Three protons and five neutrons in the 0g9/2 shell with a Gaussian force: bounds on the lowest I = 0, T = 1 level

Three protons and five neutrons occupy one j = 9/2 orbit, a finite basis of 20 states, as in the simplest model of ⁸⁸Tc on a ⁸⁰Zr core. In MeV,
H = −2 n₀ − 1.85 n₁ − 1.62 n₂ − 1.38 n₃ − 1.17 n₄ − 1.03 n₅ − 0.94 n₆ − 0.94 n₇ − 1.04 n₈ − 1.58 n₉,
where n_J counts the pairs of angular momentum J = 0, …, 9 (isospin 1 for even J, 0 for odd). The pair energies come, scaled and rounded, from an attraction ∝ exp(−r²/μ²) that is the same in all partial waves, with μ = 1.5 in units of the oscillator length. Bound E, the lowest of the eight levels with total spin I = 0 and isospin T = 1.

Bounds are rounded outwards (lower ones down, upper ones up), and the certificate's collected terms down. Gaps and percentages come from the printed numbers.

⟨H⟩ depends only on the mean n_J ≥ 0, so minimizing it under any conditions that every state obeys bounds E from below. There are 8·7/2 = 28 pairs, so E ≥ 28·(−2) = −56. Written as a sum over pairs, T² fixes Y = n₀ + n₂ + n₄ + n₆ + n₈ at T(T + 1)/2 + 3·8·6/8 = 19. Likewise I² fixes X = 2 n₁ + 6 n₂ + 12 n₃ + 20 n₄ + 30 n₅ + 42 n₆ + 56 n₇ + 72 n₈ + 90 n₉ at I(I + 1) + 8·6·j(j + 1) = 1188. These sum rules give −47.18, at n₀ = 55/4, n₈ = 21/4 and n₉ = 9.

The square of the rank-k multipole operator (k = 2, …, 9) can't be negative. Recoupled into pairs, it is G_k = 8 + 2 Σ R_k(J) n_J ≥ 0, with R_k(J) = −10(−1)^J{9/2 9/2 J; 9/2 9/2 k} (a 6j symbol). The isovector one (k ≥ 1) is G′_k = 24 + 2 (Σ_(J even) − 3 Σ_(J odd)) R_k(J) n_J ≥ 0. The SO(5) quasi-spin Casimir gives n₀ = [(8 − v)(18 − v)/4 + t(t + 1) − 2]/10 at seniority v and reduced isospin t. State counting allows (v, t) = (4, 2), (6, 1) and (8, 1), with n₀ = 9/5, 3/5 and 0, so n₀ ≤ 9/5.

Of these 18 inequalities the minimum violates ten. Each step imposes the violated one that raises the bound most. Only the closest runners-up are named, and bounds come from the unrounded minima.
1. G₉ = 8 − (92378 n₀ − 75582 n₁ + 50388 n₂ − 27132 n₃ + 11628 n₄ − 3876 n₅ + 969 n₆ − 171 n₇ + 19 n₈ − n₉)/46189 is −19.5 there. Imposing G₉ ≥ 0 gives E ≥ −42.87, at n₀ ≈ 7.91, n₁ ≈ 4.78, n₈ ≈ 11.09 and n₉ ≈ 4.22. In its place, G₃ (which was −19) would give −42.87, n₀ ≤ 9/5 would give −43.27 and G′₃ (which was −25) would give −44.26.
2. G₃ = 8 − (6006 n₀ + 4550 n₁ + 2093 n₂ − 555 n₃ − 2429 n₄ − 2709 n₅ − 1120 n₆ + 1568 n₇ + 2940 n₈ − 1764 n₉)/3003 is −23.4 there. Imposing G₃ ≥ 0 gives E ≥ −40.46, at n₁ ≈ 1.960, n₂ ≈ 9.396, n₄ ≈ 3.796, n₈ ≈ 5.809 and n₉ ≈ 7.040. In its place, G′₉ (which was −15) would give −41.02, n₀ ≤ 9/5 would give −41.67 and G₅ (which was −17) would give −41.88.
3. G′₁ = 24 − (198 n₀ − 570 n₁ + 174 n₂ − 450 n₃ + 118 n₄ − 234 n₅ + 30 n₆ + 78 n₇ − 90 n₈ + 486 n₉)/99 is −15.0 there. Imposing G′₁ ≥ 0 gives E ≥ −39.57, at n₀ = 3.79, n₁ ≈ 3.02, n₄ = 8.685, n₈ = 261/40 and n₉ ≈ 5.98. In its place, G₈ (which was −0.52) would give −40.45.
4. G′₂ = 24 + (66 n₀ − 174 n₁ + 43 n₂ − 69 n₃ + n₄ + 57 n₅ − 32 n₆ + 96 n₇ − 12 n₈ − 108 n₉)/33 is −6.02 there. Imposing G′₂ ≥ 0 gives E ≥ −39.38, at n₀ ≈ 4.47, n₁ ≈ 1.58, n₃ ≈ 1.62, n₄ ≈ 7.75, n₈ ≈ 6.79 and n₉ ≈ 5.80. In its place, n₀ ≤ 9/5 would give −39.47.
5. Imposing n₀ ≤ 9/5 gives E ≥ −39.27, at n₀ = 9/5, n₁ ≈ 1.726, n₂ ≈ 4.572, n₃ ≈ 1.456, n₄ = 513/91, n₈ ≈ 6.991 and n₉ ≈ 5.817. In its place, G₇ (which was −5.6) would give −39.33.
Now all 18 hold, and G₉ is no longer tight. For a certificate, subtract the conditions with rounded multipliers, collect terms, and give all 28 pairs the lowest coefficient:
H ≥ H − 0.2295 G₃ − 0.08584 G′₁ − 0.0352 G′₂ − 0.04154 (9/5 − n₀) − 0.4271 (Y − 19) − 0.007189 (X − 1188)
≥ 11.8397 − 1.8253 n₀ − 1.8253 n₁ − 1.8253 n₂ − 1.8253 n₃ − 1.8253 n₄ − 1.7164 n₅ − 1.6945 n₆ − 1.2576 n₇ − 1.8253 n₈ − 1.8253 n₉
≥ 11.8397 − 28·1.8253 ≥ −39.27.
Leaving out one group at a time, the linear program falls to −41.03 without the odd-rank G_k, to −40.45 without the G′_k and to −39.33 without seniority, and can spare the even-rank G_k.

Trial states in this sector bound E from above. One of greatest G₂, with n_J ≈ 0.76, 0.58, 3.54, 1.77, 4.16, 1.80, 4.25, 1.79, 6.29, 3.06, gives E ≤ −34.54. The best I = 0, T = 1 vector in 1,810 determinants (1 s), with n_J ≈ 0.99, 0.55, 3.19, 1.65, 4.36, 1.75, 4.63, 1.80, 5.84, 3.25, gives E ≤ −34.58. The best vector's excess of 4.69 MeV over −39.27 comes from the certificate's terms (multiplier times value in the unrounded state), led by 0.2295·5.35 for G₃ (26%), 0.08584·12.6 for G′₁ (23%), 0.5677·1.80 for n₇ (22%), 0.1308·4.63 for n₆ (13%) and 0.0352·14.9 for G′₂ (11%).

For O of the form a†a†a† (T1) or a†a†a (T2), the three-body terms of O†O + OO† ≥ 0 cancel, which leaves 49 matrix conditions on the n_J, of size ≤ 10. Step 5 violates 27, above all T2 at rank 5/2 and isospin 1/2. That one implies 11 n₀ − 40 n₁ + 27 n₂ − 3 n₃ + 18 n₄ + 25 n₅ + 17 n₆ + 114 n₇ − 22 n₈ − 28 n₉ ≥ 0, where step 5 has −145, and this cut alone gives −38.63. With all 49, a minimum (uncertified) has n_J ≈ 1.75, 1.15, 4.30, 1.52, 4.26, 0.76, 2.32, 0.70, 6.36, 4.87.
conditions | E ≥ | gap | time
sum rules | −47.18 | 750% | <1 ms
linear program | −39.27 | 279% | 2 ms
+ T1 | −38.61 | 240% | 40 ms
+ T2 | −37.62 | 181% | 80 ms
Gaps to the upper bound are shares of the 1.68 MeV of binding below −32.90, the mean energy of all T = 1 states. So −37.62 ≤ E ≤ −34.58 MeV, with the lower bound from the T2 row, whose own certificate isn't printed.

Nearby spins have these numbers of levels, two lower bounds and upper bound.
I | levels | linear program | + T1, T2 | E ≤
0 | 8 | −39.27 | −37.62 | −34.58
1 | 39 | −39.27 | −37.61 | −36.48
2 | 53 | −39.25 | −37.57 | −36.47
3 | 79 | −39.20 | −37.53 | −36.34
4 | 86 | −39.15 | −37.46 | −36.36
5 | 103 | −39.07 | −37.38 | −36.15
6 | 102 | −39.00 | −37.28 | −36.43
7 | 109 | −38.89 | −37.15 | −36.27
The lowest T = 1 level lies at or below −36.48. Run on all 24 possible spins, listed or not, the linear program leaves I ≤ 18 for it, the least bound among the rest being −36.26 at I = 19. Adding T1 and T2 leaves I ≤ 10, the least bound among the rest being −36.43 at I = 11.